A sum of squares for an Ising–XXZ model on a triangle

Each site has a spin ½ with Pauli matrices X, Y, Z, and a string is a product of these. Enclose the lowest eigenvalue E₀ of
  (a) H = −Z₁Z₂ − Z₁Z₃ − Z₂Z₃ + 2X₂X₃ + 2Y₂Y₃
  (b) H = 2Z₁Z₂ + 2Z₁Z₃ + 2Z₂Z₃ + X₂X₃ + Y₂Y₃
  (c) H = 3Z₁Z₂ + 3Z₁Z₃ + 3Z₂Z₃ + 2X₁X₃ + 2Y₁Y₃
  (d) H = Z₁Z₂ + Z₁Z₃ + Z₂Z₃ + X₁X₂ + Y₁Y₂

Bounds are rounded outwards (lower ones down, upper ones up). Percentages come from the rounded numbers as printed.

(a) Giving each term its own lowest eigenvalue, E₀ ≥ −7. The aim is to write the energy as a constant plus squares A†A, whose means cannot be negative. H is unchanged by the site permutation (2 3). Average the ground state over the group that this generates, and write ≃ between operators that then have equal means. Then H ≃ −2Z₁Z₂ − Z₂Z₃ + 2X₂X₃ + 2Y₂Y₃. In A†A, two strings with real coefficients leave a cross term only if they commute, and a relative factor i reverses that. Take
  A₁ = 7X₂ + 8X₃ + 6iZ₁Y₂ + 2iY₂Z₃ + 5iZ₁Y₃ + 2iZ₂Y₃
    A₁†A₁ = 182 + 120X₂X₃ − 64Z₁Z₂ − 60Z₂Z₃ + 120Y₂Y₃ − 56Z₁Z₃ ≃ 182 + 120X₂X₃ − 120Z₁Z₂ − 60Z₂Z₃ + 120Y₂Y₃
Let W = A₁†A₁, and compare it with the energy term by term:
operator | coefficient in W | in 60H
Z₁Z₂ | −120 | −120
Z₂Z₃ | −60 | −60
X₂X₃ | 120 | 120
Y₂Y₃ | 120 | 120
1 | 182 | 0
So 60H ≃ W − 182. As ⟨W⟩ ≥ 0, E₀ ≥ −91/30 ≥ −3.0334.

For an upper bound, take the state (unnormalized, with Z = 1 on ↑):
  |↑↑↑⟩ on sites 1, 2 and 3, with ⟨Z₁Z₂⟩ = ⟨Z₁Z₃⟩ = ⟨Z₂Z₃⟩ = 1, ⟨X₂X₃⟩ = ⟨Y₂Y₃⟩ = 0
This gives ⟨H⟩ = −1 − 1 − 1 = −3.

Hence −3.0334 ≤ E₀ ≤ −3, a gap of 1.1% of the trial energy's depth below the spectrum's mean (at 0). Numerically (uncertified) E₀ ≈ −3.0000, so the lower bound has all of the slack.

(b) Term by term, E₀ ≥ −8. Average as before. Then H ≃ 4Z₁Z₂ + 2Z₂Z₃ + X₂X₃ + Y₂Y₃. Take
  A₁ = 1 + Z₁Z₂ + Z₁Z₃ + Z₂Z₃
    A₁² = 4 + 4Z₁Z₂ + 4Z₁Z₃ + 4Z₂Z₃ ≃ 4 + 8Z₁Z₂ + 4Z₂Z₃
Let W = A₁²:
operator | in W | in 2H
Z₁Z₂ | 8 | 8
Z₂Z₃ | 4 | 4
X₂X₃ | 0 | 2
Y₂Y₃ | 0 | 2
1 | 4 | 0
So 2H ≃ W − 4 + 2X₂X₃ + 2Y₂Y₃. As ⟨W⟩ ≥ 0 and no string's mean exceeds 1 in size, E₀ ≥ (−4 − 2 − 2)/2 = −4.

For an upper bound, take the state:
  |↓↑↓⟩ − |↓↓↑⟩ on sites 1, 2 and 3, with ⟨Z₁Z₂⟩ = ⟨Z₁Z₃⟩ = 0, ⟨X₂X₃⟩ = ⟨Y₂Y₃⟩ = ⟨Z₂Z₃⟩ = −1
This gives ⟨H⟩ = 2·(−1) − 1 − 1 = −4. The bounds meet, so E₀ = −4.

(c) Term by term, E₀ ≥ −13. H is unchanged by the site permutation (1 3). Average the ground state over the group that this generates, and write ≃ between operators that then have equal means. Then H ≃ 6Z₁Z₂ + 3Z₁Z₃ + 2X₁X₃ + 2Y₁Y₃. Take
  A₁ = X₁X₃ − Y₁Y₃ − iY₁Z₂X₃ − iX₁Z₂Y₃
    A₁†A₁ = 4 + 4Z₁Z₃ + 4Z₁Z₂ + 4Z₂Z₃ ≃ 4 + 4Z₁Z₃ + 8Z₁Z₂
Let W = 3A₁†A₁:
operator | in W | in 4H
Z₁Z₂ | 3·8 = 24 | 24
Z₁Z₃ | 3·4 = 12 | 12
X₁X₃ | 0 | 8
Y₁Y₃ | 0 | 8
1 | 3·4 = 12 | 0
So 4H ≃ W − 12 + 8X₁X₃ + 8Y₁Y₃. Thus E₀ ≥ (−12 − 8 − 8)/4 = −7.

For an upper bound, take the state:
  |↑↓↓⟩ − |↓↓↑⟩ on sites 1, 2 and 3, with ⟨X₁X₃⟩ = ⟨Y₁Y₃⟩ = ⟨Z₁Z₃⟩ = −1, ⟨Z₁Z₂⟩ = ⟨Z₂Z₃⟩ = 0
This gives ⟨H⟩ = 3·(−1) + 2·(−1) + 2·(−1) = −7. The bounds meet, so E₀ = −7.

(d) Term by term, E₀ ≥ −5. H is unchanged by the site permutation (1 2). Average the ground state over the group that this generates, and write ≃ between operators that then have equal means. Then H ≃ Z₁Z₂ + 2Z₁Z₃ + X₁X₂ + Y₁Y₂. Take
  A₁ = Y₁Z₂ + Z₁Y₂ + Y₁Z₃ + Y₂Z₃
    A₁² = 4 + 2X₁X₂ + 2Z₂Z₃ + 2Z₁Z₃ + 2Y₁Y₂ ≃ 4 + 2X₁X₂ + 4Z₁Z₃ + 2Y₁Y₂
Let W = A₁²:
operator | in W | in 2H
Z₁Z₂ | 0 | 2
Z₁Z₃ | 4 | 4
X₁X₂ | 2 | 2
Y₁Y₂ | 2 | 2
1 | 4 | 0
So 2H ≃ W − 4 + 2Z₁Z₂. Thus E₀ ≥ (−4 − 2)/2 = −3.

For an upper bound, take the uniform mixture with X₁X₂ = Y₁Y₂ = −1. Only products of the fixed strings have nonzero means, so ⟨Z₁Z₂⟩ = −1, ⟨Z₁Z₃⟩ = ⟨Z₂Z₃⟩ = 0. This gives ⟨H⟩ = −1 − 1 − 1 = −3. The bounds meet, so E₀ = −3.